Ground state of a quantum tree with seven Dirichlet ends

The wires are AB, BC, BD, CE, EF, EG, FI, GH, HJ, IK, CO, DO, DO, FO, GO, HO, IO of length 1. On each, the Hamiltonian is −d²/dx². At an end marked O, ψ = 0. At the vertices A to K, ψ is continuous and its outgoing slopes add up to zero. Bound the lowest level λ₁.

Bounds are rounded outwards (lower ones down, upper ones up), and the tabulated energies are rounded up. Gaps come from the printed bounds.

The total length is 17, and cutting AB, HJ or IK would isolate a part from O, so rearrangement onto an interval with one free end gives λ₁ ≥ π²/1156 ≥ 0.00853.

The torsion function w solves −w″ = 1. Its vertex values, named after the vertices, obey Σ(own − neighbour's)/ℓ = Σℓ/2, summed over a vertex's wires, of lengths ℓ:

2A − 2B = 1
−2A + 6B − 2C − 2D = 3
−2B + 6C − 2E = 3
−2B + 6D = 3
−2C + 6E − 2F − 2G = 3
−2E + 6F − 2I = 3
−2E + 6G − 2H = 3
−2G + 6H − 2J = 3
−2F + 6I − 2K = 3
−2H + 2J = 1
−2I + 2K = 1

So (A, B, C, D, E, F, G, H, I, J, K) = (731, 624, 505, 315, 570, 442, 442, 435, 435, 542, 542)/214.

wire | ℓ | w, with x from the first end | maximum | ∫w | ∫w²
AB | 1 | 731/214 − x²/2 | 3.416 at A | 3.249 | 10.580
BC | 1 | 312/107 − 6x/107 − x²/2 | 2.916 at B | 2.721 | 7.432
BD | 1 | 312/107 − 101x/107 − x²/2 | 2.916 at B | 2.277 | 5.361
CE | 1 | 505/214 + 86x/107 − x²/2 | 2.683 at x = 86/107 | 2.595 | 6.743
EF | 1 | 285/107 − 21x/214 − x²/2 | 2.664 at E | 2.448 | 6.023
EG | 1 | 285/107 − 21x/214 − x²/2 | 2.664 at E | 2.448 | 6.023
FI | 1 | 221/107 + 50x/107 − x²/2 | 2.175 at x = 50/107 | 2.132 | 4.549
GH | 1 | 221/107 + 50x/107 − x²/2 | 2.175 at x = 50/107 | 2.132 | 4.549
HJ | 1 | 435/214 + x − x²/2 | 2.533 at J | 2.366 | 5.620
IK | 1 | 435/214 + x − x²/2 | 2.533 at K | 2.366 | 5.620
CO | 1 | 505/214 − 199x/107 − x²/2 | 2.360 at C | 1.263 | 2.061
DO | 1 | 315/214 − 104x/107 − x²/2 | 1.472 at D | 0.819 | 0.853
DO | 1 | 315/214 − 104x/107 − x²/2 | 1.472 at D | 0.819 | 0.853
FO | 1 | 221/107 − 335x/214 − x²/2 | 2.065 at F | 1.116 | 1.602
GO | 1 | 221/107 − 335x/214 − x²/2 | 2.065 at G | 1.116 | 1.602
HO | 1 | 435/214 − 164x/107 − x²/2 | 2.033 at H | 1.100 | 1.555
IO | 1 | 435/214 − 164x/107 − x²/2 | 2.033 at I | 1.100 | 1.555

For a positive function, the least value of −w″/w is a lower bound (Barta), so λ₁ ≥ 1/max w ≥ 0.2927. As a trial state, w gives λ₁ ≤ ∫w/∫w² ≈ 32.07/72.58, at most 0.4419.

A bound on λ₂ comes from the trace of the Green function. Between vertices it is the inverse R of the conductance matrix, and 535R has the lower triangle

A: 955
B: 420 420
C: 165 165 275
D: 140 140 55 225
E: 75 75 125 25 300
F: 30 30 50 10 120 262
G: 30 30 50 10 120 48 262
H: 15 15 25 5 60 24 131 333
I: 15 15 25 5 60 131 24 12 333
J: 15 15 25 5 60 24 131 333 12 868
K: 15 15 25 5 60 131 24 12 333 12 868

Setting ψ = 0 at all vertices lowers no level, and reduces Σ1/λₙ by T = Σℓ(Rᵤᵤ + Rᵤᵥ + Rᵥᵥ)/3 = (1795 + 860 + 785 + 700 + 682 + 682 + 726 + 726 + 1534 + 1534 + 275 + 225 + 225 + 262 + 262 + 333 + 333)/1605 = 11939/1605. It leaves the lowest levels π² and π². So 1/λ₁ ≤ T + 1/π², or λ₁ ≥ 0.1326, and 1/λ₂ ≤ T + 2/π² − 1/0.4419, or λ₂ ≥ 0.185. That fails to clear 0.4419.

Grounding one more vertex (ψ = 0 there) gives a lowest level of at most λ₂. The new torsion function peaks at 2.479 for A, 17/7 for B, 51/22 for C, 5/2 for D, 11/4 for E, 3.179 for F, 3.179 for G, 123/37 for H, 123/37 for I, 3.372 for J and 3.372 for K. With C grounded it has A = 2, B = 3/2, D = 1, E = 35/22, F = 18/11, G = 18/11, H = 20/11, I = 20/11, J = 51/22, K = 51/22 and peaks at J and at K, so Barta gives λ₂ ≥ 0.431.

With more digits, the energy of w is 32.0685/72.5825 ≈ 0.44182, and its variance is 17/72.5825 − 0.44182² ≈ 0.03901. Temple's inequality needs λ₂ above that energy, so 0.431 is of no use with w. Each further step solves −v″ = w and replaces w by v. The table gives its energy and variance, and Temple's bound both with λ₂ ≥ 0.431 and with λ₂ ≥ 0.609, which an exact count of levels proves.

step | upper | variance | lower, with 0.431 | with 0.609 | smaller gap/upper | time so far
1 | 0.4419 | 0.03901 | no bound | 0.2084 | 53% | <1 ms
2 | 0.4313 | 0.0011 | no bound | 0.4251 | 1.4% | 2 ms
3 | 0.42894 | 0.0003953 | 0.2370 | 0.4267 | 0.52% | 5 ms
4 | 0.427851 | 0.000192 | 0.3668 | 0.4267 | 0.27% | 7 ms

With the bound on λ₂ at 1.42 times the last energy, this converges slowly. On a wire of length ℓ, a solution of energy k² is fixed by its end values, which allows an exact count. The number of levels below k² is Σ⌊kℓ/π⌋ plus the number of negative Gaussian pivots of the vertex matrix with diagonal Σ cot kℓ and off-diagonals −1/sin kℓ.

Here every kℓ is below π, so only the pivots count.

k | pivots, A to K | count
0.6532 | 1.31, 1.85, 2.46, 1.58, 2.21, 2.69, 2.14, 2.65, 2.53, 0.235, 0.0040 | 0
0.6533 | 1.31, 1.85, 2.45, 1.58, 2.21, 2.69, 2.13, 2.65, 2.52, 0.234, −0.00014 | 1

The count alone gives 0.42667 ≤ λ₁ ≤ 0.42681. The iteration's best lower bound is sharper, so in all 0.4267 ≤ λ₁ ≤ 0.42681.